Can H₅⁴⁺ as a piece of the body-centred cubic lattice hold together at any size?

Nuclei 1–5, each of charge 1, are fixed at (0,2,1), (1,1,0), (2,0,1), (3,1,0) and (4,2,1), in units of a/√3. An electron in ℝ³, at distances r₁, …, r₅ from them, has H = −½Δ − 1/r₁ − … − 1/r₅ in atomic units. Does its ground energy E(a), plus the nuclear repulsion, ever fall below hydrogen's −0.5? If the charges are multiplied by t, below which t* does some size fall under the scaled atom's −0.5t²?

Bounds are rounded outwards (lower ones down, upper ones up), with coefficients of −1/a² rounded up and sizes after "up to" rounded down. The gap comes from the printed bounds.

The point group Cs makes the sites within {1,5} and {2,4} equivalent. The repulsion is u/a with u = 4/1 + 1/1.15 + 2/1.63 + 2/1.91 + 1/2.31, which with exact distances is between 7.56 and 7.57. So H₅⁴⁺ can be bound only where B = a(−0.5 − E) exceeds u.

Large a. For any vector field F, ‖∇ψ + Fψ‖² ≥ 0 shows that E is above the least value of W = potential + ½div F − ½F². Take F radial, of size Z(1 − r²/(0.5a)²), within 0.5a of each nucleus Z, and zero elsewhere. There the other charges Z′, at distances xa, attract by at most Φ/a + Gr/a², with Φ = Σ Z′/x and G = Σ Z′/(x(x − 0.5)). So W ≥ −Z²/2 − Φ/a − Gr/a² + (Z²r²/2 − 2Zr)/(0.5a)². Minimizing over r leaves −Z²/2 − Φ/a − (2 + 0.25G/Z)²/(0.5a²). Outside, W is harmonic, and it jumps up on leaving a sphere, so it is no lower. With exact distances and Φ and G rounded up, E is above the least of these:
site 1: Φ = 1/1 + 1/1.63 + 1/1.91 + 1/2.31 ≈ 2.57 and G = 1/(1×0.5) + 1/(1.63×1.13) + 1/(1.91×1.41) + 1/(2.31×1.81) ≈ 3.15, giving −0.5 − 2.57/a − 15.6/a²;
site 2: Φ = 2/1 + 1/1.15 + 1/1.91 ≈ 3.39 and G = 2/(1×0.5) + 1/(1.15×0.655) + 1/(1.91×1.41) ≈ 5.7, giving −0.5 − 3.39/a − 23.5/a²;
site 3: Φ = 2/1 + 2/1.63 ≈ 3.23 and G = 2/(1×0.5) + 2/(1.63×1.13) ≈ 5.09, giving −0.5 − 3.23/a − 21.5/a².

Small a. E rises with a (Lieb–Simon) from the united atom's −12.5, so B ≤ u up to a = 7.56/12 ≥ 0.63. Birman–Schwinger floors carry that on. They keep 4 shells of Sturmians a site, and overstate the attraction by giving all later shells the next one's strength, 1/5:
E(0.63) ≥ −5.27 covers a ≤ 7.56/4.77, so up to 1.5.
E(1.5) ≥ −2.99 covers a ≤ 7.56/2.49, so up to 3.
E(3) ≥ −1.9 covers a ≤ 7.56/1.4, so up to 5.4.
E(5.4) ≥ −1.63 covers a ≤ 7.56/1.13, so up to 6.6.
From 6.6 on, the large-a formula gives B ≤ 7.0 ≤ 7.56. So no size of this H₅⁴⁺ is bound. With 1, 2 and 3 shells the steps only get to 1.8, 3.3 and 5. It takes 4 steps with 4 shells (0.1 s) and 3 steps with 6 shells (0.3 s).

Charges times t, at size a/t, have t² times the energy and t³ times the repulsion, so t* = sup B/u. (Below it the cluster beats one atom and bare nuclei, though it may still break up in other ways.) The floors below use 10 shells, or where starred Neumann bracketing with a sphere around each nucleus. Between rows E rises, and a²E lies above its chord, being a minimum of functions linear in a. That gives a ceiling on B throughout the stretch from the row before. The last column, from Gaussians, is uncertified.
a | E ≥ | B ≤ | B ≤, throughout | B ≈
0.5 | −5.998 | 2.75 | 3.00 | 2.75
1 | −3.920 | 3.42 | 3.42 | 3.42
1.5 | −2.957 | 3.69 | 3.69 | 3.68
2 | −2.396 | 3.80 | 3.80 | 3.79
2.5 | −2.029 | 3.83 | 3.83 | 3.81
3 | −1.771 | 3.82 | 3.83 | 3.79
4 | −1.436 | 3.75 | 3.83 | 3.69
5 | −1.239 | 3.70 | 3.76 | 3.58
6 | −1.120 | 3.72 | 3.74 | 3.49
8 | −1.006 | 4.05 | 4.05 | 3.41
10 | −0.9582 | 4.59 | 4.59 | 3.40
12 | −0.9342* | 5.22 | 5.22 | 3.39
15 | −0.8274* | 4.92 | 5.22 | 3.39
Beyond 15, the large-a formula gives B ≤ 4.96. At a = 2.5 a Sturmian trial function has E ≤ −2.016, so B reaches 3.79. The ceiling 5.22 comes from 12 ≤ a ≤ 15, where B is really about 3.39, so most of the slack there is in the floors. So 3.79/7.57 ≤ t* ≤ 5.22/7.56, or t* is in [0.500, 0.691], a gap of 38% of the lower end.